Rydberg blockade on a 49-site patch of the honeycomb lattice, at detuning Δ = 1

49 atoms sit on a triangular grid of spacing 1 (dots are empty):
   .   1   .   2   3   .   4   5   .
 .   .   6   7   .   8   9   .  10   .
  11  12   .  13  14   .  15  16   .
17   .  18  19   .  20  21   .  22  23
  24  25   .  26  27   .  28  29   .
 .   .  30  31   .  32  33   .  34   .
   .  35   .  36  37   .  38  39   .
 .   .  40  41   .  42  43   .   .   .
   .   .   .  44  45   .  46   .   .
 .   .   .  47   .  48  49   .   .   .
A radius of 1.9 blockades 171 pairs. No such pair may be doubly excited. In units of half the Rabi frequency, H = −Σ σˣᵢ − Δk on the allowed configurations, where k counts excited atoms and Δ = 1. Bound the lowest energy E₀.

Bounds, including those on Hψ/ψ, ⟨k⟩ and the cliques' levels, are rounded outwards (lower ones down, upper ones up). Widths come from the printed bounds.

Keeping the blockade only inside the cliques {1}, {2,6,7,13}, {3,8,9,14}, {4,5,10}, {11,12,17}, {15,20,21,28}, {16,22,23,29}, {18,24,25,30}, {19,26,27,31}, {32,36,37,42}, {33,38,39,43}, {34}, {35,40}, {41,44,45,47}, {46,48,49} enlarges the space, which can only lower the energy. Each clique is then a superatom whose drive grows as √size, with lowest level −(1 + √(1 + 4×4))/2 > −2.562, −(1 + √(1 + 4×3))/2 > −2.303, −(1 + √(1 + 4×2))/2 = −2 and −(1 + √(1 + 4×1))/2 > −1.619, so E₀ ≥ −9×2.562 − 3×2.303 − 2 − 2×1.619 = −35.205. Keeping it inside the larger parts {1…24} and {25…49}, with 5719 and 5321 states, certified diagonalization gives E₀ ≥ −14.518 − 14.337 = −28.855.

Off-diagonal elements are ≤ 0, so E₀ ≥ min Hψ/ψ for any ψ > 0 (Barta). The N(k) configurations with k excitations leave at most F(k) atoms free to be excited. Take ψ = 0.73ᵏ. Then Hψ/ψ (last column) is lowest for an excited set that leaves the most free:
k | N | F | −k/0.73 − k − 0.73F ≥
0 | 1 | 49 | −35.77
1 | 49 | 45 | −35.22
2 | 1005 | 41 | −34.67
3 | 11,340 | 37 | −34.12
4 | 77,962 | 33 | −33.57
5 | 342,582 | 30 | −33.75
6 | 985,004 | 26 | −33.2
7 | 1,872,403 | 23 | −33.38
8 | 2,358,213 | 19 | −32.83
9 | 1,957,475 | 16 | −33.01
10 | 1,052,601 | 12 | −32.46
11 | 351,786 | 10 | −33.37
12 | 66,797 | 7 | −33.55
13 | 6062 | 4 | −33.73
14 | 255 | 1 | −33.91
15 | 4 | 0 | −35.55
So this ψ gives E₀ ≥ −35.77. From above, ψ = 0.7ᵏ weights the rows by N×0.49ᵏ, mostly k = 3 (2.5%), k = 4 (8.3%), k = 5 (17.9%), k = 6 (25.2%), k = 7 (23.5%), k = 8 (14.5%), k = 9 (5.9%) and k = 10 (1.6%). The unrounded weights give ⟨k⟩ ≥ 6.338, so E₀ ≤ −(1 + 2/0.7)⟨k⟩ ≤ −24.44.

Now let ψ be any function of k. Barta gives E₀ ≥ −33.05 if every ratio r(k) = ψ(k+1)/ψ(k) has F(k)r(k) ≤ 33.05 − k − k/r(k−1). Rounding each down:
  r(0) = 33.05/49 → 0.6744
  r(1) = (33.05 − 1 − 1/0.6744)/45 → 0.6792
  r(2) = (33.05 − 2 − 2/0.6792)/41 → 0.6854
  r(3) = (33.05 − 3 − 3/0.6854)/37 → 0.6938
  then 0.7055, 0.6987, 0.7101, 0.704, 0.7203, 0.7222, 0.7669, 0.7706, 0.7825, 0.8591, 2.7538
and finally 33.05 − 15 − 15/2.7538 ≈ 13 ≥ 0. This is a tridiagonal eigenproblem with squared off-diagonals (k+1)F(k) = 49, 90, 123, 148, 165, 180, 182, 184, 171, 160, 132, 120, 91, 56, 15. Rayleigh's upper bound replaces F(k) by its mean (k+1)N(k+1)/N(k), giving 49, 82.0, 102, 110, 110, 104, 93.1, 80.6, 67.2, 53.8, 40.4, 27.3, 15.3, 8.24, 3.53.

Barta's and Rayleigh's bounds, each optimized separately, with parameters counted after symmetry and widths relative to the 9.56 that driving provably gains below −15:
  ψ(k), from the two tridiagonal eigenvalues (15 parameters, 0.2 s): [−33.05, −24.56], 89%
The larger parts do better from below, and narrow that to [−28.855, −24.56], 45%.

Elsewhere ψ(k) gives [−10.16, −9.08] at Δ = −4, [−25.28, −19.19] at Δ = 0, [−42.84, −32.92] at Δ = 2 and [−300.78, −300.17] at Δ = 20. For large Δ the ends approach −15Δ − 15/Δ and −15Δ − 3.53/Δ.